The magnetization curve of a spin-½ Heisenberg strip with three sites, one triangle and one square per cell

Each cell n ∈ ℤ has spins aₙ, bₙ and cₙ of length ½ (ħ = 1), and

H = H₀ − h Sᶻ_total, with H₀ = Σₙ [aₙ·bₙ + bₙ·cₙ + aₙ·cₙ + cₙ·aₙ₊₁ + 0.5 cₙ·aₙ₊₂].

Bound M, the ground state's Sᶻ per cell, for h ≥ 0.

Bounds on energies, M and h are rounded outwards (lower ones down, upper ones up). Widths come from the printed bounds.

Let e(h) be the ground-state energy per cell. At h = 1.25, the translates of

K = a₂·b₂ + b₂·c₂ + a₂·c₂ + 0.5 c₁·a₂ + 0.5 c₂·a₃ + 0.5 c₁·a₃ − aᶻ₂ − 0.25 aᶻ₃ − 1.25 bᶻ₂ − 0.25 cᶻ₁ − cᶻ₂

add up to H. The lowest sectors of K begin at −1.160 for total Sᶻ = −½ (10 states), −1.943 for ½ (10), −1.655 for 3/2 (5) and −0.75 for 5/2 (1). So e(1.25) ≥ −1.943.

Below, L ≤ e comes in the same way from clusters of up to ten spins, with the best added operator that cancels between translates. These are separate certificates, which are not printed, and L(1.25) = −1.739 improves on the bound from K. A matrix-product state with ⟨H₀⟩ ≤ ε and magnetization m (both rounded safely) gives e ≤ U = ε − hm, rounded up. Reversing all spins shows that M ≥ 0 for h > 0. A ground state at h is a trial state at h′, so (h′ − h)M ≤ U(h) − L(h′), and the best h′ on each side gives the last column. A cluster certificate proves M = 1.5 for h > 3.001.

h | ε | m | U | L | proved M
0 | −1.2385 | 0 | −1.2385 | −1.2463 | within ±0.15
0.25 | −1.2054 | 0.24 | −1.2654 | −1.2736 | 0.07 to 0.39
0.5 | −1.1388 | 0.4172 | −1.3474 | −1.362 | 0.29 to 0.53
0.75 | −1.0936 | 0.5 | −1.4686 | −1.485 | 0.42 to 0.55
1 | −1.0936 | 0.5 | −1.5936 | −1.612 | 0.46 to 0.59
1.25 | −1.0936 | 0.5 | −1.7186 | −1.739 | 0.47 to 0.68
1.5 | −0.8717 | 0.6614 | −1.8638 | −1.887 | 0.50 to 0.83
1.75 | −0.671 | 0.7852 | −2.0451 | −2.07 | 0.63 to 0.95
2 | −0.4643 | 0.8955 | −2.2553 | −2.282 | 0.74 to 1.05
2.25 | −0.2424 | 0.9999 | −2.4921 | −2.519 | 0.84 to 1.14
2.5 | 0.0065 | 1.1047 | −2.7552 | −2.776 | 0.94 to 1.24
2.75 | 0.3224 | 1.2248 | −3.0458 | −3.072 | 1.07 to 1.32
3 | 1.12501 | 1.5 | −3.37499 | −3.37501 | 1.21 to 1.5
3.25 | 1.125 | 1.5 | −3.75 | −3.75 | 1.5

The trial states stay at m ≈ 1/2 (1/3 of saturation) from h = 0.75 to 1.25, but with U − L up to 0.0204 there, M is held only loosely. The trial state at h = 0.75 has, averaged over n, ⟨aᶻₙ⟩ = 0.033, ⟨bᶻₙ⟩ = 0.434, ⟨cᶻₙ⟩ = 0.033, ⟨aₙ·bₙ⟩ = −0.102, ⟨bₙ·cₙ⟩ = −0.102, ⟨aₙ·cₙ⟩ = −0.274, ⟨cₙ·aₙ₊₁⟩ = −0.505 and ⟨cₙ·aₙ₊₂⟩ = −0.221.

At h = 1, the rows 0.5 and 1.25 give (−1.362 + 1.5936)/0.5 ≤ M ≤ (−1.5936 + 1.739)/0.25. That interval depends on the cluster (a run of sites in the order a₁, b₁, c₁, a₂, …) as follows. The row c₁…a₃ beats the −1.943 of K on the same cluster, because K has only simple weights and no other added operator.

best of up to three clusters of each length, by the sum of both L | L(0.5) | L(1.25) | M(1) | width, as a part of saturation | time
c₁…a₃ | −1.578 | −1.941 | 0.03 to 1.39 | 91% | 0.06 s
b₁…a₃ | −1.555 | −1.93 | 0.07 to 1.35 | 85% | 0.08 s
a₁…a₃ | −1.412 | −1.802 | 0.36 to 0.84 | 32% | 0.1 s
c₁…a₄ | −1.385 | −1.761 | 0.41 to 0.67 | 17% | 0.3 s
b₁…a₄ | −1.38 | −1.755 | 0.42 to 0.65 | 15% | 1 s
first table (up to 10 spins) | −1.362 | −1.739 | 0.46 to 0.59 | 8.7% | 9 s

The rounded table can't prove an exactly flat plateau, but it limits how wide one can be. A state of magnetization M has ⟨H₀⟩ ≥ L + hM for every row of the first table. To be a ground state it must lie at or below every trial energy, which is possible only between the fields listed here for chosen values of M.

M | ⟨H₀⟩ ≥ | lowest h | highest h
0 | −1.2463 | 0 | (−1.2054 + 1.2463)/0.24 ≤ 0.18
1/2 | −1.11 | (−1.11 + 1.2054)/(0.5 − 0.24) ≥ 0.36 | (−0.8717 + 1.11)/(0.6614 − 0.5) ≤ 1.48
1 | −0.269 | (−0.269 + 0.671)/(1 − 0.7852) ≥ 1.87 | (0.3224 + 0.269)/(1.2248 − 1) ≤ 2.64